A quantum dot of 19 unit cubes in three layers

Layer 1:
· A · ·
· B C D
E F · ·
G H · ·

Layer 2:
· I J ·
K L · ·
M N · ·
O P Q ·

Layer 3:
· R · ·
· · · ·
S · · ·
· · · ·

Layers are stacked along z, with x to the right and y up the page. Bound the lowest eigenvalue λ of the continuum −∇² in the union of A to S, with ψ = 0 on its surface. Which shared faces matter most to the lower bound?

Bounds are rounded outwards (lower ones down, upper ones up). Gaps and losses come from the printed bounds.

Enlarging the dot lowers λ, so the enclosing 4×4×3 box gives λ ≥ π²(1/16 + 1/16 + 1/9) ≥ 2.330. The ball of the same volume 19, with a radius just under 1.6554, lies lower too (Faber–Krahn), so λ ≥ π²/1.6554² ≥ 3.601. Along a wall-to-wall chord of length ℓ, the kinetic energy is at least π²/ℓ² per unit probability. Summed over the axis-parallel chords through a point, 1/ℓ² is 1/16 + 1/9 + 1/4 = 61/144 in B, I and P; 1/9 + 1/9 + 1/4 = 17/36 in M and O; 1/16 + 1/4 + 1/4 = 9/16 in F, H, L and N; 1/9 + 1/4 + 1/4 = 11/18 in E; 1/4 + 1/4 + 1/4 = 3/4 in G; 1/16 + 1/9 + 1 = 169/144 in A; and no less in C, D, J, K, Q, R and S. So λ ≥ 61π²/144 ≥ 4.180.

A plane section, which costs at least its own lowest level (certified separately), can replace two of the chords. Each cube then pays for its section and for the chord normal to it.

normal | sections and their lower bounds | a cheapest cube | λ ≥
x | ABFHILNPR 3.04; EGKMOS 4.31; C, D, J, Q 19.73 | B: 3.04 + π²/9 | 4.13
y | EFMNS, GHOPQ 4.69; AIJR 8.10; BCDKL 8.51 | F: 4.69 + π²/16 | 5.30
z | IJKLMNOPQ 3.41; ABCDEFGH 4.65; R, S 19.73 | I: 3.41 + π²/9 | 4.50

The inscribed 2×2×2 box EFGHMNOP gives λ ≤ 3π²/4 ≤ 7.403. A better trial state mixes the normalized ground states of four boxes, each extended by zero: u₁ on EFGHMNOP (2×2×2, level 7.403), u₂ on ABFHILNP (1×4×2, level 12.96), u₃ on KLMNOP (2×3×1, level 13.44) and u₄ on EMS (1×1×3, level 20.84). Where they overlap, (∫uᵢuⱼ, ∫∇uᵢ·∇uⱼ) is (0.360, 2.00) for u₁u₂; (0.486, 2.94) for u₁u₃; (0.291, 1.77) for u₁u₄; (0.321, 1.79) for u₂u₃; (0.307, 1.44) for u₃u₄. These are rounded to the safe side, and ψ = 20u₁ + 2u₂ + 2u₃ + u₄ has ∫ψ² ≥ 492.116 and ∫|∇ψ|² ≤ 3573.72, so λ ≤ 7.262.

Hersch's method gives each shared face its own number p, and adds p∫ψ² over that face to the energy on one side and −p∫ψ² on the other, which changes nothing in total. Each cube then separates into intervals with these Robin coefficients at their ends (∞ at walls), and λ is at least the lowest cube's level. The table gives each interval's two coefficients and its ground state, with rounded constants and coordinates measured within the cube, and adds up the exact levels, each rounded down.

cube | x ends: ground state | y | z | level ≥
A | (∞, ∞): sin(πx) | (−2.1, ∞): sinh(2.03(1−y)) | (∞, −0.7): sin(0.921z) | 9.86 − 4.12 + 0.84 = 6.58
B | (∞, 3.6): sin(2.53x) | (−1.2, 2.1): sinh(1.13(1−y) + 0.60) | (∞, −0.5): sin(1.17z) | 6.39 − 1.27 + 1.35 = 6.47
C | (−3.6, 3.6): exp(−3.6x) | (∞, ∞): sin(πy) | (∞, ∞): sin(πz) | −12.96 + 9.86 + 9.86 = 6.76
D | (−3.6, ∞): sinh(3.59(1−x)) | (∞, ∞): sin(πy) | (∞, ∞): sin(πz) | −12.93 + 9.86 + 9.86 = 6.79
E | (∞, −0.4): sin(1.26x) | (0.4, ∞): sin(1.79(1−y)) | (∞, −0.4): sin(1.26z) | 1.59 + 3.20 + 1.59 = 6.38
F | (0.4, ∞): sin(1.79(1−x)) | (0.2, 1.2): cos(1.04y − 0.19) | (∞, −0.2): sin(1.43z) | 3.20 + 1.09 + 2.05 = 6.34
G | (∞, 0): sin(πx/2) | (∞, −0.4): sin(1.26y) | (∞, 0): sin(πz/2) | 2.46 + 1.59 + 2.46 = 6.51
H | (0, ∞): cos(πx/2) | (∞, −0.2): sin(1.43y) | (∞, −0.3): sin(1.35z) | 2.46 + 2.05 + 1.82 = 6.33
I | (∞, 3.6): sin(2.53x) | (−1.7, ∞): sinh(1.55(1−y)) | (0.7, 3.6): sin(1.58(1−z) + 0.41) | 6.39 − 2.42 + 2.48 = 6.45
J | (−3.6, ∞): sinh(3.59(1−x)) | (∞, ∞): sin(πy) | (∞, ∞): sin(πz) | −12.93 + 9.86 + 9.86 = 6.79
K | (∞, −1): x | (−1.9, ∞): sinh(1.80(1−y)) | (∞, ∞): sin(πz) | −3.24 + 9.86 = 6.62
L | (1, ∞): sin(2.03(1−x)) | (−1.1, 1.7): sinh(1.03(1−y) + 0.71) | (0.5, ∞): sin(1.84(1−z)) | 4.11 − 1.07 + 3.37 = 6.41
M | (∞, 0): sin(πx/2) | (0.5, 1.9): cos(1.32y − 0.36) | (0.4, 3.6): sin(1.45(1−z) + 0.38) | 2.46 + 1.75 + 2.11 = 6.32
N | (0, ∞): cos(πx/2) | (0.2, 1.1): cos(1.02y − 0.19) | (0.2, ∞): sin(1.69(1−z)) | 2.46 + 1.03 + 2.85 = 6.34
O | (∞, 0.1): sin(1.63x) | (∞, −0.5): sin(1.17y) | (0, ∞): cos(πz/2) | 2.66 + 1.35 + 2.46 = 6.47
P | (−0.1, 3.6): sin(1.17(1−x) + 0.31) | (∞, −0.2): sin(1.43y) | (0.3, ∞): sin(1.74(1−z)) | 1.37 + 2.05 + 3.03 = 6.45
Q | (−3.6, ∞): sinh(3.59(1−x)) | (∞, ∞): sin(πy) | (∞, ∞): sin(πz) | −12.93 + 9.86 + 9.86 = 6.79
R | (∞, ∞): sin(πx) | (∞, ∞): sin(πy) | (−3.6, ∞): sinh(3.59(1−z)) | 9.86 + 9.86 − 12.93 = 6.79
S | (∞, ∞): sin(πx) | (∞, ∞): sin(πy) | (−3.6, ∞): sinh(3.59(1−z)) | 9.86 + 9.86 − 12.93 = 6.79

Hence λ ≥ 6.32, set by M, which beats the planes' 5.30. Subdividing tightens this. Each row below uses the optimal p on its grid for the lower bound, and Rayleigh–Ritz with piecewise triquadratic functions for the upper one. Graded parts grow as 1:3:5 from both ends.

parts per side | numbers p | functions | lower | upper | gap/upper | time
1 | 26 | 55 | 6.40 | 6.92 | 7.5% | 9 ms
2 equal | 332 | 775 | 6.54 | 6.82 | 4.1% | 40 ms
4 equal | 3152 | 7855 | 6.66 | 6.79 | 1.9% | 0.6 s
4 graded | 3152 | 7855 | 6.697 | 6.781 | 1.2% | 0.7 s
6 graded | 11196 | 28535 | 6.733 | 6.776 | 0.63% | 7.7 s

The undivided cubes give 6.403 with optimal p. Here one face at a time is held at p = 0, a plain Neumann cut, and the others are re-optimized.

face | size of its best p | λ ≥ | loss
M–S | 3.66 | 6.023 | 0.380
K–M | 1.94 | 6.165 | 0.238
B–C | 3.65 | 6.231 | 0.172
P–Q | 3.66 | 6.236 | 0.167
B–F | 1.27 | 6.290 | 0.113
L–N | 1.10 | 6.292 | 0.111
M–O | 0.54 | 6.348 | 0.055
K–L | 1.02 | 6.353 | 0.050
E–F | 0.43 | 6.359 | 0.044
E–M | 0.37 | 6.370 | 0.033
E–G | 0.40 | 6.377 | 0.026
I–L | 1.73 | 6.381 | 0.022
F–N | 0.24 | 6.384 | 0.019
A–B | 2.14 | 6.389 | 0.014

No other face costs more than the last row.